An electron and a repulsive charge in a disc with a magnetic field and a Robin wall: Temple and Lehmann bounds

In effective atomic units, H = ½(−i∇ + A)² + 1/r acts in the 2D continuum region r < 1.5, with ∂ψ/∂r = −½ψ at r = 1.5. The vector potential A_φ = 2r describes a uniform field B = 4. States go as e^(imφ). Enclose E, the lowest level with m = 1. Levels are counted within that sector.

Bounds, including intermediate ones, are rounded outwards (lower ones down, upper ones up). Gaps and percentages come from the printed numbers.

If E < ρ ≤ E₂, the second level, then (H − E)(H − ρ) ≥ 0. That gives Temple's E ≥ ⟨H⟩ − variance/(ρ − ⟨H⟩) whenever ⟨H⟩ < ρ. Here ½(m/r + A_φ)² = 0.5/r² + 2 + 2r². Since 1/r + 2 + 2r² ≥ 4.37, and the second level without it is at least 6.659, E₂ ≥ 11.02. Rounding down, take ρ = 11.

Put r = 1.5x and write the radial function as r f(x). On 0 < x < 1,
  Hf = [−4x f″ − 12f′ + (12 + 36x + 81x³)f]/(18x).
The measure is x³ dx, and f needs f′(1) = −(7/4)f(1). The first three basis functions are
  f₁ = 11 − 7x,  Hf₁ = 12/x + 52/3 − 14x + (99/2)x² − (63/2)x³
  f₂ = 15x − 11x²,  Hf₂ = −10/x + 266/9 + (68/3)x − 22x² + (135/2)x³ − (99/2)x⁴
  f₃ = 19x² − 15x³,  Hf₃ = −304/9 + (188/3)x + 28x² − 30x³ + (171/2)x⁴ − (135/2)x⁵
i, j | ⟨fᵢ, fⱼ⟩ | ⟨fᵢ, Hfⱼ⟩ | ⟨Hfᵢ, Hfⱼ⟩
1, 1 | 457/60 | 12299/240 | 504337/1440
1, 2 | 19/3 | 109037/2520 | 285958/945
2, 2 | 307/56 | 591929/15120 | 13374539/45360
1, 3 | 905/168 | 188539/5040 | 45037943/166320
2, 3 | 403/84 | 133811/3780 | 910685681/3243240
3, 3 | 103/24 | 2757287/83160 | 166508327/589680

Alone, f₁ has ⟨H⟩ = 12299/1828 ≈ 6.7281 and variance 0.7150. Subtracting 0.7150/4.272 ≈ 0.1674 gives E ≥ 6.560.
The 2×2 secular equation ε² − 18.8808ε + 81.5021 ≈ 0 has roots 6.6802 and 12.201 (rounded up), so E ≤ 6.6802. Lehmann's vector, which maximizes the Temple bound, is near
  f = 10f₁ + f₂ = 110 − 55x − 11x²,
  Hf = 110/x + 1826/9 − (352/3)x + 473x² − (495/2)x³ − (99/2)x⁴,
with ⟨H⟩ = 44317/6570 ≈ 6.745 and variance 0.7852. Subtracting 0.7852/4.255 ≈ 0.185 gives E ≥ 6.560.
The 3×3 secular equation ε³ − 42.1224ε² + 519.331ε − 1884.86 ≈ 0 has roots 6.6499, 12.157 and 23.316 (rounded up), so E ≤ 6.6499. Lehmann's vector is near
  f = 8f₁ + 11f₂ − 10f₃ = 88 + 109x − 311x² + 150x³,
  Hf = −14/x + 7214/9 − (1468/3)x − 126x² + (1581/2)x³ − (2799/2)x⁴ + 675x⁵,
with ⟨H⟩ ≈ 6.6572 and variance 0.05024. Subtracting 0.05024/4.343 ≈ 0.0116 gives E ≥ 6.6456.

More polynomials close the gap, which is given relative to Δ = E₂ − E ≈ 5.33:
functions | Ritz upper | Temple with Ritz's vector | Lehmann lower | gap/Δ | seconds
1 | 6.73 | 6.56 | 6.56 | 0.032 | 0.002
2 | 6.69 | 6.52 | 6.56 | 0.024 | 0.003
3 | 6.6499 | 6.6428 | 6.6456 | 8.1e-4 | 0.003
4 | 6.6491 | 6.6473 | 6.6478 | 2.4e-4 | 0.005
6 | 6.6489949 | 6.6489873 | 6.6489900 | 9.2e-7 | 0.009
8 | 6.6489947433 | 6.6489947385 | 6.6489947406 | 5.1e-10 | 0.01

The lower bound that each floor gives, with three functions (the last is min Hψ/ψ for a polynomial with one node):
floor | ρ | Lehmann
potential's minimum | 11.02 | 6.64571
local energy | 11.97 | 6.64829
At ρ = 11, raising the lower bound from 6.6456 to 6.6489947406 closes 79% of the 3-function gap.

Local-energy bounds on the same level as the outer wall moves:
outer wall's r | lower | upper
1.05 | 6.8447 | 6.8448
1.35 | 6.5685 | 6.5686
1.5 | 6.6489 | 6.6490
1.95 | 7.0573 | 7.0574
Enlarging the cavity from 1.35 to 1.5 raises the level, which couldn't happen with ψ = 0 on that wall.